Weighted clusters for a Kitaev–Γ-type model on the hyperhoneycomb lattice, K = (−1, −1, −1, −1), Γ = 0.5

Spins 1/2 with Pauli matrices σ = (X, Y, Z) sit on the infinite hyperhoneycomb lattice (the three-coordinated net (10,3)-b). Its 3D cell has twelve sites (A1 to A4, B1 to B4, C1 to C4), and C4(0,0,1) is C4 shifted by (0,0,1) cells. Each cell's 18 bonds form four symmetry classes:
class 1, K₁ = −1: x-bonds A1–B1, A2–B2, A3–B3, A4–B4 (making dimers)
class 2, K₂ = −1: x-bonds C1–C4(0,0,1), C2–C3 (making dimers)
class 3, K₃ = −1: y-bonds A1–A2, A3–A4; z-bonds A1–A2(0,1,0), A3–A4(1,0,0) (making chains)
class 4, K₄ = −1: y-bonds B1–C1, B2–C2(1,0,0), B3–C3, B4–C4(0,1,0); z-bonds B1–C1(1,0,0), B2–C2, B3–C3(0,1,0), B4–C4 (making chains)
H = Σ K σᵞᵢσᵞⱼ + Γ Σ (σᵅᵢσᵝⱼ + σᵝᵢσᵅⱼ) counts each bond once, with Γ = 0.5. Here γ is the bond's own axis, and α and β are the other two. Bound the ground-state energy per site, e.

Bounds are rounded outwards (lower ones down, upper ones up). Unless stated otherwise, gaps and percentages come from the printed numbers.

Let k₁, k₂, k₃, k₄ be the means of ⟨σᵞσᵞ⟩ over each class and g₁, g₂, g₃, g₄ those of ⟨σᵅσᵝ + σᵝσᵅ⟩ over each class. Then e = −(1/3)k₁ − (1/6)k₂ − (1/3)k₃ − (2/3)k₄ + (1/6)g₁ + (1/12)g₂ + (1/6)g₃ + (1/3)g₄. A symmetry that permutes the bonds' axes permutes X, Y and Z with them, by a rotation that includes time reversal if the permutation is odd. One bond is diagonal in Bell states, with levels 1, 1, −2, 0. Term by term, e ≥ −(3/2) × 2 = −3.0000.

Any state bounds e from above. These repeat a unit along the given cell vectors, perhaps with commuting or disjoint gates on top, so that interval arithmetic can evaluate them on the infinite lattice.
optimized unit | repeated by | e ≤
24 unentangled spins | (1,1,−1) (1,0,0) (0,2,0) | −0.9276
24 spins with 36 commuting gates exp(−iθSᶻSᶻ), one a bond, in local axes | (1,1,−1) (1,0,0) (0,2,0) | −1.2726
one 16-site and one 8-site cluster | (1,1,−1) (1,0,0) (0,2,0) | −1.2216
one 16-site and one 8-site cluster joined by six 4-site gates | (1,1,−1) (1,0,0) (0,2,0) | −1.3520

For Anderson's cluster bound, spread one cell's total couplings, −4 for k₁, −2 for k₂, −4 for k₃, −8 for k₄, 2 for g₁, 1 for g₂, 2 for g₃ and 4 for g₄, over the matching terms in a cluster, to make an operator W. Averaged over its symmetry copies, ⟨W⟩ = 12e in the ground state, so e ≥ λ/12 for its lowest eigenvalue λ. The weights can be tuned, and other terms added with weights that cancel over equivalent places, since neither changes that average. These are three of 14 clusters tried with tuned weights, each the best trade-off of bound and simplicity in its size range, except II, picked as a weaker contrast:
I, A1 with its three neighbours and four further sites: A1, B1, A2, A2(0,1,0), C1, C1(1,0,0), C4(0,0,1), C4(1,0,1)
II, C1 with its three neighbours and four further sites: C1, C4(0,0,1), B1, B1(−1,0,0), A1, A1(−1,0,0), A2, A2(−1,1,0)
III, B1 with its three neighbours and six further sites: B1, A1, C1, C1(1,0,0), A2, A2(0,1,0), C4(0,0,1), C4(1,0,1), B1(1,0,0), B1(−1,0,0)

The table has certified lower bounds on e, with the number of free weights in brackets. The gap is from a row's best bound to the best trial state's energy, relative to that energy's magnitude, 1.3520.
cluster | sites | bonds by class | equal weights | tuned weights | added pair terms | gap | seconds
I | 8 | 1+2+2+2 | −1.6499 | none free | −1.6391 (8) | 21% | 0.3
II | 8 | 2+1+2+2 | −1.7665 | none free | −1.7556 (11) | 30% | 0.4
III | 10 | 1+2+2+4 | −1.6397 | −1.5611 (2) | −1.5457 (30) | 14% | 10
On III, tuned weights close 27% of the gap from −1.6397 and added pair terms 5.4%.

Number the sites of III from 1 to 10. Each row's terms share its weight evenly.
for | terms | equal weight | mean in a ground state of that W | tuned weight
k₁ | 1–2 | −4 | 0.641 | −4
k₂ | 3–7, 4–8 | −2 | 0.432 | −2
k₃ | 2–5, 2–6 | −4 | 0.518 | −4
k₄ | 1–3, 1–4 | −4 | 0.374 | −5.9
k₄ | 3–10, 4–9 | −4 | 0.763 | −2.1
g₁ | 1–2 | 2 | −1.430 | 2
g₂ | 3–7, 4–8 | 1 | −0.637 | 1
g₃ | 2–5, 2–6 | 2 | −0.807 | 2
g₄ | 1–3, 1–4 | 2 | −0.572 | 3
g₄ | 3–10, 4–9 | 2 | −1.684 | 1
Equal weights let g₄ be −1.684 on 3–10 but −0.572 on the equivalent 1–3. Tuning gives these two terms the weights 0.50 and 1.5, and both means become −1.007 in a mixture of the tuned W's lowest states. With these rounded weights, interval Cholesky factorization proves W ≥ −18.7335, so e ≥ −1.5612. The table's −1.5611 comes from a separate certificate, with the weights tuned to seven decimals.

That optimum still tells apart operators that the lattice makes equivalent. Added terms equalize the sets (a), (b) and (c) in turn, each the best of up to four tried, using three of the 28 further free weights.
set | added terms | mean just before its turn | weight
(a) | Z₁X₇, Y₁X₈ | −0.275 | 0.7
(a) | X₇Y₁₀, X₈Z₉ | −0.383 | −0.7
(b) | X₁Y₇, X₁Z₈ | 0.200 | −1
(b) | Y₈X₉, Z₇X₁₀ | 0.332 | 1
(c) | Y₁Z₇, Z₁Y₈ | −0.226 | 0.8
(c) | Y₇Z₁₀, Z₈Y₉ | −0.449 | −0.8
The ten earlier weights are now −4, −2, −4, −6, −2, 2, 1, 2, 2.7, 1.3. With this rounding, W ≥ −18.5876, so e ≥ −1.5490, a gain of 0.0122. With unrounded weights, the three steps bring 9%, 11% and 80% of the gain. The table's −1.5457 comes from a separate certificate, with all 30 free weights tuned to seven decimals.

The best lower bound is the table's entry for III with added pair terms, whose certificate isn't printed. So −1.5457 ≤ e ≤ −1.3520, which is 0.4244 to 0.6181 below the unentangled state's −0.9276.
uncertified mean | optimum of cluster III | best trial state | difference × coefficient in e
k₁ | 0.5289 | 0.4987 | 0.0101
k₂ | 0.5386 | 0.5027 | 0.0060
k₃ | 0.5569 | 0.4587 | 0.0327
k₄ | 0.5132 | 0.4580 | 0.0368
g₁ | −0.9920 | −0.9399 | 0.0087
g₂ | −0.9304 | −0.9523 | −0.0018
g₃ | −1.0729 | −0.8166 | 0.0427
g₄ | −0.9903 | −0.8148 | 0.0585
The last column adds up to 0.1937, which is cluster III's gap.

Reusing cluster I, without added terms, at other values of Γ gives these bounds, beside some of its uncertified means:
Γ | e ≥ | g₁ | g₂ | g₃ | g₄
−0.1 | −1.0262 | 0.83 | 1.05 | 1.06 | 1.07
0.1 | −1.0262 | −0.83 | −1.05 | −1.06 | −1.07
0.3 | −1.3351 | −0.86 | −1.06 | −1.08 | −1.11
0.7 | −1.9682 | −0.86 | −1.06 | −1.12 | −1.14
0.9 | −2.2890 | −0.86 | −1.07 | −1.13 | −1.15
1.3 | −2.9452 | −0.78 | −1.17 | −1.21 | −1.19
Used as a trial state at another Γ, the original ground state has energy e + ((1/3)g₁ + (1/6)g₂ + (1/3)g₃ + (2/3)g₄)(Γ − 0.5), which can't be below that row's bound. Since e ≤ −1.3520, Γ = 1.3 gives (1/3)g₁ + (1/6)g₂ + (1/3)g₃ + (2/3)g₄ ≥ (−2.9452 + 1.3520)/0.8 ≥ −1.992 and Γ = 0.1 gives (1/3)g₁ + (1/6)g₂ + (1/3)g₃ + (2/3)g₄ ≤ (−1.0262 + 1.3520)/(−0.4) ≤ −0.814.